The spectral gap from a supersymmetric partner

(a) On the line let W = −e^(−x) − 3 + 3e^x and H₋ = −d²/dx² + W² − W′. Its gap Δ is the slowest relaxation rate of the diffusion dX = −2W(X)dt + √2·dB. Bound Δ.
(b) As in (a), with W = −2e^(−x) − 3 + 3e^x.
(c) As in (a), with W = −3e^(−x) − 3 + 3e^x.

Bounds are rounded outwards (lower ones down, upper ones up). Percentages come from the rounded numbers as printed.

(a) With Q = d/dx + W, H₋ = Q†Q annihilates the normalizable exp(−∫W). QQ† has the same spectrum without that zero, so Δ is the lowest level of H = QQ† = −d²/dx² + V, with V = W² + W′. Put y = e^(−x) > 0, so that y′ = −y and V = y² + 7y + 3 − 15/y + 9/y².

As H = H₋ + 2W′ and
  y(2W′ − 48/7) = 2y² − 48y/7 + 6 = 2(y − 12/7)² + 6/49 ≥ 0
the Bakry–Émery bound is Δ ≥ 48/7 > 6.85.

For real w(x), integrating ‖ψ′ + wψ‖² by parts gives H = A†A + U, with A = d/dx + w and U = V + w′ − w². As A†A ≥ 0, Δ ≥ inf U, and a number lies under U if the difference can be written with no negative term.

With w = b + a/y, U = y² + 7y + 3 − b² + (−2ab + a − 15)/y + (9 − a²)/y², and inf U is largest near a = 3.00 and b = −3.25. For w = 3/y − 3,
  w′ = 3/y and w² = 9 − 18/y + 9/y²
  U = y² + 7y − 6 + 6/y
  y(U − 23/3) = y³ + 7y² − 41y/3 + 6 = y(y − 1)² + 9(y − 22/27)² + 2/81 ≥ 0
so Δ ≥ 23/3 > 7.66.

With w = ky + b + a/y, U = (1 − k²)y² + (−2bk − k + 7)y − 2ak − b² + 3 + (−2ab + a − 15)/y + (9 − a²)/y², and inf U is largest near a = 3.00, b = −2.43 and k = −1.00. For w = −y − 5/2 + 3/y,
  w′ = y + 3/y and w² = y² + 5y + 1/4 − 15/y + 9/y²
  U = 3y + 11/4 + 3/y
  y(U − 35/4) = 3y² − 6y + 3 = 3(y − 1)² ≥ 0
so Δ ≥ 35/4 = 8.75.

No orthogonality is needed for an upper bound on the partner. Take ψ = φ = y⁵ e^(−5y), so that ψ′/φ = 5y − 5. Averaging over the normalized φ², ⟨yⁿ⁺¹⟩/⟨yⁿ⟩ = (n + 10)/10, so ⟨1/y²⟩ = 25/18, ⟨1/y⟩ = 10/9, ⟨y⟩ = 1 and ⟨y²⟩ = 11/10. Then
  kinetic = ⟨25y² − 50y + 25⟩ = 55/2 − 50 + 25 = 5/2
  potential = ⟨y² + 7y + 3 − 15/y + 9/y²⟩ = 11/10 + 7 + 3 − 50/3 + 25/2 = 104/15
and Δ ≤ 5/2 + 104/15 = 283/30 < 9.44.

So 8.75 ≤ Δ ≤ 9.44, a gap of 7.6% of Δ itself. Numerically (uncertified) Δ ≈ 9.114. On the same scale the lower bounds 6.85, 7.66 and 8.75 miss it by 25%, 16% and 4.0%, and the upper by 3.6%.

(b) Put y = e^(−x) > 0, so that y′ = −y and V = 4y² + 14y − 3 − 15/y + 9/y².

As H = H₋ + 2W′ and
  y(2W′ − 39/4) = 4y² − 39y/4 + 6 = 4(y − 39/32)² + 15/256 ≥ 0
the Bakry–Émery bound is Δ ≥ 39/4 = 9.75.

With w = ky + b + a/y, U = (4 − k²)y² + (−2bk − k + 14)y − 2ak − b² − 3 + (−2ab + a − 15)/y + (9 − a²)/y², and inf U is largest near a = 3.00, b = −2.54 and k = −2.00. For w = −2y − 5/2 + 3/y,
  w′ = 2y + 3/y and w² = 4y² + 10y − 23/4 − 15/y + 9/y²
  U = 6y + 11/4 + 3/y
  y(U − 56/5) = 6y² − 169y/20 + 3 = 6(y − 169/240)² + 239/9600 ≥ 0
so Δ ≥ 56/5 = 11.2.

Take ψ = φ = y⁷ e^(−9y), so that ψ′/φ = 9y − 7. Averaging over the normalized φ², ⟨yⁿ⁺¹⟩/⟨yⁿ⟩ = (n + 14)/18, so ⟨1/y²⟩ = 27/13, ⟨1/y⟩ = 18/13, ⟨y⟩ = 7/9 and ⟨y²⟩ = 35/54. Then
  kinetic = ⟨81y² − 126y + 49⟩ = 105/2 − 98 + 49 = 7/2
  potential = ⟨4y² + 14y − 3 − 15/y + 9/y²⟩ = 70/27 + 98/9 − 3 − 270/13 + 243/13 = 2950/351
and Δ ≤ 7/2 + 2950/351 = 8357/702 < 11.91.

So 11.20 ≤ Δ ≤ 11.91, a gap of 6.1% of Δ itself. Numerically (uncertified) Δ ≈ 11.628. On the same scale the lower bounds 9.75 and 11.20 miss it by 16% and 3.7%, and the upper by 2.4%.

(c) Put y = e^(−x) > 0, so that y′ = −y and V = 9y² + 21y − 9 − 15/y + 9/y².

As H = H₋ + 2W′ and
  y(2W′ − 12) = 6y² − 12y + 6 = 6(y − 1)² ≥ 0
the Bakry–Émery bound is Δ ≥ 12.

With w = ky + b + a/y, U = (9 − k²)y² + (−2bk − k + 21)y − 2ak − b² − 9 + (−2ab + a − 15)/y + (9 − a²)/y², and inf U is largest near a = 3.00, b = −2.60 and k = −3.00. For w = −3y − 8/3 + 3/y,
  w′ = 3y + 3/y and w² = 9y² + 16y − 98/9 − 16/y + 9/y²
  U = 8y + 17/9 + 4/y
  y(U − 66/5) = 8y² − 509y/45 + 4 = 8(y − 509/720)² + 119/64800 ≥ 0
so Δ ≥ 66/5 = 13.2.

Take ψ = φ = y⁷ e^(−10y), so that ψ′/φ = 10y − 7. Averaging over the normalized φ², ⟨yⁿ⁺¹⟩/⟨yⁿ⟩ = (n + 14)/20, so ⟨1/y²⟩ = 100/39, ⟨1/y⟩ = 20/13, ⟨y⟩ = 7/10 and ⟨y²⟩ = 21/40. Then
  kinetic = ⟨100y² − 140y + 49⟩ = 105/2 − 98 + 49 = 7/2
  potential = ⟨9y² + 21y − 9 − 15/y + 9/y²⟩ = 189/40 + 147/10 − 9 − 300/13 + 300/13 = 417/40
and Δ ≤ 7/2 + 417/40 = 557/40 < 13.93.

So 13.20 ≤ Δ ≤ 13.93, a gap of 5.4% of Δ itself. Numerically (uncertified) Δ ≈ 13.644. On the same scale the lower bounds 12.00 and 13.20 miss it by 12% and 3.3%, and the upper by 2.1%.